Three spins coupled to two boson modes

X and Z are Pauli matrices, a string is a product of them, and a₁ and a₂ annihilate bosons. Enclose the lowest eigenvalue E₀ of
  (a) H = −Z₁Z₂ + Z₂Z₃ − 2X₁ − 2X₂ − 2X₃ + a₁†a₁ + (a₁ + a₁†)(2Z₁ + Z₂ + Z₃) + a₂†a₂ + (a₂ + a₂†)(−Z₂ + Z₃)
  (b) H = −2Z₁Z₂ − Z₂Z₃ − X₁ − 2X₂ − X₃ + 2a₁†a₁ + (a₁ + a₁†)(2Z₁ + Z₂ + Z₃) + a₂†a₂ + (a₂ + a₂†)(2Z₂ + Z₃)
  (c) H = −Z₁Z₂ − Z₂Z₃ − 4X₁ − 2X₂ − X₃ + a₁†a₁ + (a₁ + a₁†)(Z₁ + 2Z₂ + 2Z₃) + 2a₂†a₂ + (a₂ + a₂†)(−Z₂ + 2Z₃)
  (d) H = −Z₁Z₂ − 2Z₂Z₃ − 3X₁ − 4X₂ − 2X₃ + a₁†a₁ + (a₁ + a₁†)(Z₁ + Z₂ + 2Z₃) + 2a₂†a₂ + (a₂ + a₂†)(Z₂ + 2Z₃)

Bounds are rounded outwards (lower ones down, upper ones up). Percentages come from the rounded numbers as printed.

(a) A mode of frequency ω that couples to a spin operator Q has ωa†a + (a + a†)Q = ω(a + Q/ω)†(a + Q/ω) − Q²/ω. The first term is nonnegative, and is dropped. Here Q²/ω is
  (2Z₁ + Z₂ + Z₃)²/1 = 6 + 4Z₁Z₂ + 4Z₁Z₃ + 2Z₂Z₃, for a₁
  (−Z₂ + Z₃)²/1 = 2 − 2Z₂Z₃, for a₂
so H ≥ −8 + K, with K = −5Z₁Z₂ + Z₂Z₃ − 2X₁ − 2X₂ − 2X₃ − 4Z₁Z₃. On any set of mutually anticommuting strings P, Σ⟨P⟩² ≤ 1, because the operator Σ⟨P⟩P has the mean Σ⟨P⟩² and squares to that same number. These inequalities can be added with weights. The weighted sets
  5 × {Z₁Z₂, X₁}
  4 × {Z₁Z₂, X₂}
  1 × {X₁, Z₁Z₃}
  6 × {X₃, Z₁Z₃}
  2 × {Z₂Z₃, X₂}
add up to 9⟨Z₁Z₂⟩² + 2⟨Z₂Z₃⟩² + 6⟨X₁⟩² + 6⟨X₂⟩² + 6⟨X₃⟩² + 7⟨Z₁Z₃⟩² ≤ 18. By Cauchy–Schwarz, with each squared coupling divided by its coefficient in that sum,
  ⟨K⟩² ≤ 18·(25/9 + 1/2 + 4/6 + 4/6 + 4/6 + 16/7) = 953/7,
so E₀ ≥ −19.6681.

For an upper bound, give the spins (⟨Z⟩, ⟨X⟩) = (1, 0), (0.96, 0.28), (0.96, 0.28), so that ⟨Q⟩ is 3.92 for a₁ and 0 for a₂. A coherent state with a = −⟨Q⟩/ω adds −⟨Q⟩²/ω, and ⟨H⟩ = −0.96 + 0.96·0.96 − 2·0.28 − 2·0.28 − 15.3664 = −16.5248.

Hence −19.6681 ≤ E₀ ≤ −16.5248, a gap of 19% of the trial energy's depth below the mean over all spin states with no bosons (at 0).

(b) Here Q²/ω is
  (2Z₁ + Z₂ + Z₃)²/2 = 3 + 2Z₁Z₂ + 2Z₁Z₃ + Z₂Z₃, for a₁
  (2Z₂ + Z₃)²/1 = 5 + 4Z₂Z₃, for a₂
so H ≥ −8 + K, with K = −4Z₁Z₂ − 6Z₂Z₃ − X₁ − 2X₂ − X₃ − 2Z₁Z₃. The weighted sets
  3 × {Z₁Z₂, X₁}
  1 × {Z₁Z₂, X₂}
  2 × {X₃, Z₁Z₃}
  5 × {Z₂Z₃, X₂}
  1 × {Z₂Z₃, X₃}
add up to 4⟨Z₁Z₂⟩² + 6⟨Z₂Z₃⟩² + 3⟨X₁⟩² + 6⟨X₂⟩² + 3⟨X₃⟩² + 2⟨Z₁Z₃⟩² ≤ 12. By Cauchy–Schwarz,
  ⟨K⟩² ≤ 12·(16/4 + 36/6 + 1/3 + 4/6 + 1/3 + 4/2) = 160,
so E₀ ≥ −8 − 4√10 ≥ −20.6492.

For an upper bound, give the spins (⟨Z⟩, ⟨X⟩) = (−1, 0), (−1, 0), (−1, 0), so that ⟨Q⟩ is −4 for a₁ and −3 for a₂. Then ⟨H⟩ = −2·(−1)·(−1) − (−1)·(−1) − 0.5·16 − 9 = −20.

Hence −20.6492 ≤ E₀ ≤ −20, a gap of 3.2% of the trial energy's depth below the mean over all spin states with no bosons (at 0).

(c) Here Q²/ω is
  (Z₁ + 2Z₂ + 2Z₃)²/1 = 9 + 4Z₁Z₂ + 4Z₁Z₃ + 8Z₂Z₃, for a₁
  (−Z₂ + 2Z₃)²/2 = 5/2 − 2Z₂Z₃, for a₂
so H ≥ −23/2 + K, with K = −5Z₁Z₂ − 7Z₂Z₃ − 4X₁ − 2X₂ − X₃ − 4Z₁Z₃. The weighted sets
  5 × {Z₁Z₂, X₁}
  4 × {X₁, Z₁Z₃}
  5 × {Z₂Z₃, X₂}
  2 × {Z₂Z₃, X₃}
add up to 5⟨Z₁Z₂⟩² + 7⟨Z₂Z₃⟩² + 9⟨X₁⟩² + 5⟨X₂⟩² + 2⟨X₃⟩² + 4⟨Z₁Z₃⟩² ≤ 16. By Cauchy–Schwarz,
  ⟨K⟩² ≤ 16·(25/5 + 49/7 + 16/9 + 4/5 + 1/2 + 16/4) = 13736/45,
so E₀ ≥ −28.9713.

For an upper bound, give the spins (⟨Z⟩, ⟨X⟩) = (0.96, 0.28), (1, 0), (1, 0), so that ⟨Q⟩ is 4.96 for a₁ and 1 for a₂. Then ⟨H⟩ = −0.96 − 1 − 4·0.28 − 24.6016 − 0.5 = −28.1816.

Hence −28.9713 ≤ E₀ ≤ −28.1816, a gap of 2.8% of the trial energy's depth below the mean over all spin states with no bosons (at 0).

(d) Here Q²/ω is
  (Z₁ + Z₂ + 2Z₃)²/1 = 6 + 2Z₁Z₂ + 4Z₁Z₃ + 4Z₂Z₃, for a₁
  (Z₂ + 2Z₃)²/2 = 5/2 + 2Z₂Z₃, for a₂
so H ≥ −17/2 + K, with K = −3Z₁Z₂ − 8Z₂Z₃ − 3X₁ − 4X₂ − 2X₃ − 4Z₁Z₃. The weighted sets
  3 × {Z₁Z₂, X₁}
  2 × {X₁, Z₁Z₃}
  2 × {X₃, Z₁Z₃}
  7 × {Z₂Z₃, X₂}
  1 × {Z₂Z₃, X₃}
add up to 3⟨Z₁Z₂⟩² + 8⟨Z₂Z₃⟩² + 5⟨X₁⟩² + 7⟨X₂⟩² + 3⟨X₃⟩² + 4⟨Z₁Z₃⟩² ≤ 15. By Cauchy–Schwarz,
  ⟨K⟩² ≤ 15·(9/3 + 64/8 + 9/5 + 16/7 + 4/3 + 16/4) = 2144/7,
so E₀ ≥ −26.0011.

For an upper bound, give the spins (⟨Z⟩, ⟨X⟩) = (0.96, 0.28), (0.96, 0.28), (1, 0), so that ⟨Q⟩ is 3.92 for a₁ and 2.96 for a₂. Then ⟨H⟩ = −0.96·0.96 − 2·0.96 − 3·0.28 − 4·0.28 − 15.3664 − 0.5·8.7616 = −24.5488.

Hence −26.0011 ≤ E₀ ≤ −24.5488, a gap of 5.9% of the trial energy's depth below the mean over all spin states with no bosons (at 0).